Thermal correlation of the spin-½ Ising antiferromagnet in a tilted field on the comb at T = 5

The infinite comb has sites A and B in each cell (x). The bonds are A–A(1), A–B and their translates, where a bare letter means cell 0. Each site has Pauli matrices X, Y, Z, and H is the sum of ZᵢZⱼ over bonds and −2 Xᵢ − 2 Zᵢ over sites. Bound ⟨Z₁Z₂⟩, where spin 1 is on A and spin 2 is on A(1), in any equilibrium state at temperature T = 5 that has all of H's symmetries.

Bounds are rounded outwards (lower ones down, upper ones up), unless marked "about". Gaps come from the printed numbers.

In equilibrium no local operator a can lower the free energy, which gives the energy–entropy balance ⟨a†[H,a]⟩/T ≥ ⟨a†a⟩ ln(⟨a†a⟩/⟨aa†⟩). The right side is convex, and so at least its tangent (1 + t)⟨a†a⟩ − c⟨aa†⟩ whenever c ≥ eᵗ.

Number the nearby sites 3 = A(−1), 4 = B, 5 = A(2), 6 = B(1). Then [H, X₁] = 2iY₁Z₂ + 2iY₁Z₃ + 2iY₁Z₄ − 4iY₁ and [H, Z₁] = 4iY₁, and so on. Symmetry, with complex conjugation, reduces the averages needed below to m₁ = ⟨Z₁Z₂⟩, m₂ = ⟨Z₁⟩, m₃ = ⟨X₁⟩, m₄ = ⟨Z₁Z₄⟩, m₅ = ⟨Z₄⟩, m₆ = ⟨Z₁Z₂Z₃⟩, m₇ = ⟨Z₁Z₂Z₄⟩, m₈ = ⟨Z₂Z₃⟩, m₉ = ⟨Z₂Z₄⟩, m₁₀ = ⟨X₁Z₂⟩, m₁₁ = ⟨Y₁Y₂⟩, m₁₂ = ⟨X₁Z₂Z₃⟩ and m₁₃ = ⟨X₁Z₂Z₄⟩. Each inequality is scaled to whole numbers.

For a lower bound:
a = X₂ + iY₂ + Z₁X₂ + iZ₁Y₂ has ⟨a†a⟩ = 4 − 4m₁, ⟨aa†⟩ = 4 + 4m₁ + 8m₂ and ⟨a†[H,a]⟩ = −8 + 8m₂ + 16m₃ − 8m₄ + 8m₅ − 8m₆ − 8m₇ + 8m₈ + 8m₉, and with t = 1, c = 11/4 gives 7 + 95m₁ + 118m₂ + 16m₃ − 8m₄ + 8m₅ − 8m₆ − 8m₇ + 8m₈ + 8m₉ ≥ 0.
a = −iY₂ − Z₂ − Z₁X₂ has ⟨a†a⟩ = 3 − 2m₁ + 2m₃, ⟨aa†⟩ = 3 + 2m₁ − 2m₃ and ⟨a†[H,a]⟩ = 12 − 12m₁ + 14m₃ − 4m₄ + 4m₈ + 4m₉ − 4m₁₀ − 4m₁₁ + 2m₁₂ + 2m₁₃, and with t = 3/2, c = 9/2 gives 21 + 29m₁ − 28m₃ − 2m₄ + 2m₈ + 2m₉ − 2m₁₀ − 2m₁₁ + m₁₂ + m₁₃ ≥ 0.
a = X₂ − iY₂ − Z₁X₂ + iZ₁Y₂ has ⟨a†a⟩ = 4 − 4m₁, ⟨aa†⟩ = 4 + 4m₁ − 8m₂ and ⟨a†[H,a]⟩ = 24 − 32m₁ − 8m₂ + 16m₃ − 8m₄ − 8m₅ + 8m₆ + 8m₇ + 8m₈ + 8m₉, and with t = 2, c = 15/2 gives 57 + 89m₁ − 154m₂ + 8m₃ − 4m₄ − 4m₅ + 4m₆ + 4m₇ + 4m₈ + 4m₉ ≥ 0.
The positive operator (1 − Z₁)(1 − Z₂Z₄) gives 1 − m₂ + m₇ − m₉ ≥ 0.
The positive operator (1 − Z₁)(1 − Z₂Z₃) gives 1 − m₂ + m₆ − m₈ ≥ 0.
Added with weights 10, 7, 7, 50, 50, these make 716 + 1776m₁ + 2m₂ + 20m₃ − 122m₄ + 52m₅ − 2m₆ − 2m₇ + 72m₈ + 72m₉ − 14m₁₀ − 14m₁₁ + 7m₁₂ + 7m₁₃ ≥ 0. As no m exceeds 1 in size, m₁ ≥ −551/888, about −0.620.

For an upper bound:
a = X₂ + iY₂ − Z₁X₂ − iZ₁Y₂ has ⟨a†a⟩ = 4 + 4m₁ − 8m₂, ⟨aa†⟩ = 4 − 4m₁ and ⟨a†[H,a]⟩ = −24 − 32m₁ + 56m₂ + 16m₃ − 8m₄ + 8m₅ + 8m₆ + 8m₇ − 8m₈ − 8m₉ − 16m₁₀, and with t = 0, c = 1 gives −3 − 9m₁ + 12m₂ + 2m₃ − m₄ + m₅ + m₆ + m₇ − m₈ − m₉ − 2m₁₀ ≥ 0.
a = −iY₂ − Z₂ + Z₁X₂ has ⟨a†a⟩ = 3 + 2m₁ + 2m₃, ⟨aa†⟩ = 3 − 2m₁ − 2m₃ and ⟨a†[H,a]⟩ = 4 − 4m₁ + 16m₂ + 10m₃ − 4m₄ − 4m₈ − 4m₉ + 4m₁₀ + 4m₁₁ − 2m₁₂ − 2m₁₃, and with t = 1, c = 11/4 gives 61 − 206m₁ + 64m₂ − 150m₃ − 16m₄ − 16m₈ − 16m₉ + 16m₁₀ + 16m₁₁ − 8m₁₂ − 8m₁₃ ≥ 0.
a = X₂ − iY₂ + Z₁X₂ − iZ₁Y₂ has ⟨a†a⟩ = 4 + 4m₁ + 8m₂, ⟨aa†⟩ = 4 − 4m₁ and ⟨a†[H,a]⟩ = 8 + 8m₂ + 16m₃ − 8m₄ − 8m₅ − 8m₆ − 8m₇ − 8m₈ − 8m₉ + 16m₁₀, and with t = 1, c = 11/4 gives 23 − 95m₁ − 72m₂ + 16m₃ − 8m₄ − 8m₅ − 8m₆ − 8m₇ − 8m₈ − 8m₉ + 16m₁₀ ≥ 0.
The positive operator (1 + Z₂Z₄)(1 + Z₁Z₄) gives 1 + m₁ + m₄ + m₉ ≥ 0.
The positive operator (1 − Z₃)(1 − Z₂) gives 1 − 2m₂ + m₈ ≥ 0.
Added with weights 41, 1, 5, 98, 98, these make 249 − 952m₁ + 12m₃ + m₄ + m₅ + m₆ + m₇ + m₈ + m₉ + 14m₁₀ + 16m₁₁ − 8m₁₂ − 8m₁₃ ≥ 0. As no m exceeds 1 in size, m₁ ≤ 313/952, about 0.329.

Imposing this for every a on k connected sites, at 12 equally spaced t up to ±1.375, with stationarity and positive density matrices on k + 1 sites, is a semidefinite program. Gaps are relative to the size of a 14-site cluster's uncertified −0.11.
k | shapes of k sites | unknown averages | m₁ ≥ | m₁ ≤ | gap | time
1 | 2 | 13 | −0.970 | 0.387 | 1234% | 0.3 s
2 | 2 | 46 | −0.280 | −0.003 | 252% | 0.3 s
3 | 2 | 244 | −0.176 | −0.069 | 97% | 6 s

At k = 3, the range is [−0.712, 0.842] without the balance inequalities, [−0.280, −0.052] with only the negative t, [−0.183, −0.054] with only the positive t, and [−0.181, −0.065] with four t up to ±1.125. Leaving out stationarity gives [−0.208, −0.044]. At other temperatures, with the t spaced to suit, it is [−0.046, −0.037] at T = 20, [−0.090, −0.057] at T = 10, [−0.286, −0.073] at T = 5/2 and [−0.304, −0.076] at T = 5/4.